Building a superpotential for a donor with a Gaussian central cell in four dimensions, one function at a time

In the continuum in four dimensions, H = −½∇² + V(r) in atomic units, with V(r) = −1/r − 0.5e^(−r²). Bound the lowest level E with ℓ = 0 and with ℓ = 2 by factorizing H. Errors are relative to the binding energy.

Bounds are rounded outwards (lower ones down, upper ones up). Errors come from the printed numbers, unless stated otherwise.

For ℓ = 0 and any φ(r), let A = d/dr − 3/(2r) + φ. On reduced radial functions H = ½A†A + L, where L = V + ½(φ′ + 3φ/r − φ²), so E ≥ inf L (Barta), as A†A ≥ 0. If the solution of Au = 0 has a finite norm and energy, it gives the upper bound ⟨L⟩. Maximizing inf L is a convex problem. Of 27 candidate terms, each step adds the one that does best and can be rounded and proved in interval arithmetic, with near ties going to the shorter formula. A few of the others, picked by rank, are compared with it, using unrounded and uncertified optima. The tables give each step's bounds, L at a few radii, and the time to round and prove the lower bound. Errors are measured from the middle of the node count's interval.

1. Alone, 1/(10 + r) leaves an error of 8.0%. Using e^(−0.1r) instead would make it 1.2 times as large, and using a constant instead would make it 3.8 times as large. With φ = 10/(10 + r), L = −1/r + 15/(r(10 + r)) − 55/(10 + r)² − 0.5e^(−r²) ≥ −0.277, tightest at r ≈ 1.1 and 2.8. Here u = r^(3/2) (10 + r)⁻¹⁰.
2. Adding e^(−2r) removes 34% of the error. That gain would be 88% as large with r/√(0.25 + r²), 34% with r/(4 + r²) and under 1% with 1/r. With φ = 9.82/(10 + r) − 0.3e^(−2r), L = −1/r + 14.73/(r(10 + r)) − 53.1262/(10 + r)² − 0.45e^(−2r)/r + 0.3e^(−2r) + 2.946e^(−2r)/(10 + r) − 0.045e^(−4r) − 0.5e^(−r²) ≥ −0.27, tightest at r ≈ 0.95 and 2.9. Here u = r^(3/2) (10 + r)^(−9.82) exp(−0.15e^(−2r)).
3. Adding r e^(−0.5r) removes 22% of the error. That gain would be 95% as large with r e^(−4r²), 27% with r/(4 + r²) and 3.1% with 1/(5 + r). With φ = 12/(10 + r) − 0.53e^(−2r) − 0.228r e^(−0.5r), L = −1/r + 18/(r(10 + r)) − 0.456e^(−0.5r) + 0.057r e^(−0.5r) − 78/(10 + r)² + 2.736r e^(−0.5r)/(10 + r) − 0.025992r²e^(−r) − 0.795e^(−2r)/r + 0.53e^(−2r) + 6.36e^(−2r)/(10 + r) − 0.12084r e^(−2.5r) − 0.14045e^(−4r) − 0.5e^(−r²) ≥ −0.267, tightest at r ≈ 1.2 and 2.7.
4. Adding r/(0.25 + r²) removes 55% of the error. That gain would be 78% as large with r e^(−2r). With φ = 13.7/(10 + r) − 0.7e^(−2r) − 0.36r e^(−0.5r) − 0.099r/(0.25 + r²), φ′ = −13.7/(10 + r)² + 1.4e^(−2r) + 0.18(r − 2)e^(−0.5r) + 0.396(1 + 2r)(2r − 1)/(1 + 4r²)² and L ≥ −0.2612, tightest at r ≈ 1.1 and 3.2.
5. Adding a constant removes 55% of the error. That gain would be 102% as large with r/√(0.25 + r²) (a longer formula, which leaves nearly the same error). With φ = 20/(10 + r) − 0.9e^(−2r) − 0.551r e^(−0.5r) − 0.255r/(0.25 + r²) − 0.3149, φ′ = −20/(10 + r)² + 1.8e^(−2r) + 0.2755(r − 2)e^(−0.5r) + 1.02(1 + 2r)(2r − 1)/(1 + 4r²)² and L ≥ −0.2586, tightest at r ≈ 2.6 and 5.5.

A validated node count gives −0.2564569 < E < −0.2564568.
step | lower | error | upper | error | L(0.4) | L(1.3) | L(2.3) | L(3.9) | L(7) | time
1 | −0.277 | 8.0% | −0.2546 | 0.72% | 0.171 | −0.271 | −0.271 | −0.264 | −0.207 | 10 ms
2 | −0.27 | 5.3% | −0.2552 | 0.49% | −0.129 | −0.259 | −0.264 | −0.259 | −0.203 | 50 ms
3 | −0.267 | 4.1% | −0.25601 | 0.17% | −0.018 | −0.265 | −0.265 | −0.260 | −0.230 | 70 ms
4 | −0.2612 | 1.8% | −0.256388 | 0.027% | −0.1739 | −0.2577 | −0.2577 | −0.2609 | −0.2547 | 0.1 s
5 | −0.2586 | 0.84% | u ∉ L² | – | −0.2582 | −0.2570 | −0.2579 | −0.2567 | −0.2534 | 0.2 s

Refitting without one term multiplies the final unrounded error by 9.0 (1/(10 + r)), 8.2 (e^(−2r)), 6.2 (r e^(−0.5r)), 4.2 (r/(0.25 + r²)) and 2.3 (a constant). At step 5 the dual optimum (uncertified), the lowest-energy distribution that these terms can't rule out, puts probabilities 0.018, 0.262, 0.580 and 0.140 at r ≈ 0.380, 1.13, 2.59 and 5.55. Its ⟨r⟩ ≈ 2.58 and ⟨V⟩ ≈ −0.573 compare with the true 2.58 and −0.570.

For ℓ = 2, L = V + ½(φ′ + 7φ/r − φ²).

1. Alone, 1/(50 + r) leaves an error of 5.8%. Using e^(−0.02r) instead would make it 1.2 times as large, and using 1/√r instead would make it 2.8 times as large. With φ = 18/(50 + r), L = −1/r + 63/(r(50 + r)) − 171/(50 + r)² − 0.5e^(−r²) ≥ −0.0432, tightest at r ≈ 12. Here u = r^(7/2) (50 + r)⁻¹⁸.
2. Adding r e^(−0.2r) removes 83% of the error. That gain would be 94% as large with r/(25 + r²). With φ = 20.3/(50 + r) − 0.0384r e^(−0.2r), L = −1/r − 0.1536e^(−0.2r) + 0.00384r e^(−0.2r) − 0.00073728r²e^(−0.4r) + 71.05/(r(50 + r)) + 0.77952r e^(−0.2r)/(50 + r) − 216.195/(50 + r)² − 0.5e^(−r²) ≥ −0.04122, tightest at r ≈ 7.4 and 16. Here u = r^(7/2) (50 + r)^(−20.3) exp(−0.96e^(−0.2r) − 0.192r e^(−0.2r)).
3. Adding e^(−0.02r) removes 47% of the error. That gain would be 56% as large with r/√(2500 + r²). With φ = 45/(50 + r) − 0.026r e^(−0.2r) − 0.5222e^(−0.02r), φ′ = −45/(50 + r)² + 0.0052(r − 5)e^(−0.2r) + 0.010444e^(−0.02r) and L ≥ −0.04103, tightest at r ≈ 0.86 and 17.

A validated node count gives −0.04081751 < E < −0.04081750.
step | lower | error | upper | error | L(4) | L(9) | L(13) | L(19) | L(30) | time
1 | −0.0432 | 5.8% | −0.04049 | 0.80% | −0.0170 | −0.0416 | −0.0431 | −0.0405 | −0.0338 | 10 ms
2 | −0.04122 | 0.99% | −0.040778 | 0.097% | −0.03376 | −0.04107 | −0.04108 | −0.04098 | −0.03688 | 30 ms
3 | −0.04103 | 0.52% | −0.0408115 | 0.015% | −0.03396 | −0.04098 | −0.04093 | −0.04099 | −0.03939 | 60 ms

At step 3 the dual optimum (uncertified), the lowest-energy distribution that these terms can't rule out, puts probabilities 0.0024, 0.2981 and 0.6995 at r ≈ 0.8557, 8.033 and 16.85. Its ⟨r⟩ ≈ 14.2 and ⟨V⟩ ≈ −0.0820 compare with the true 14.0 and −0.0816.

These factorizations alone put the excitation energy between 0.2153 and 0.2178.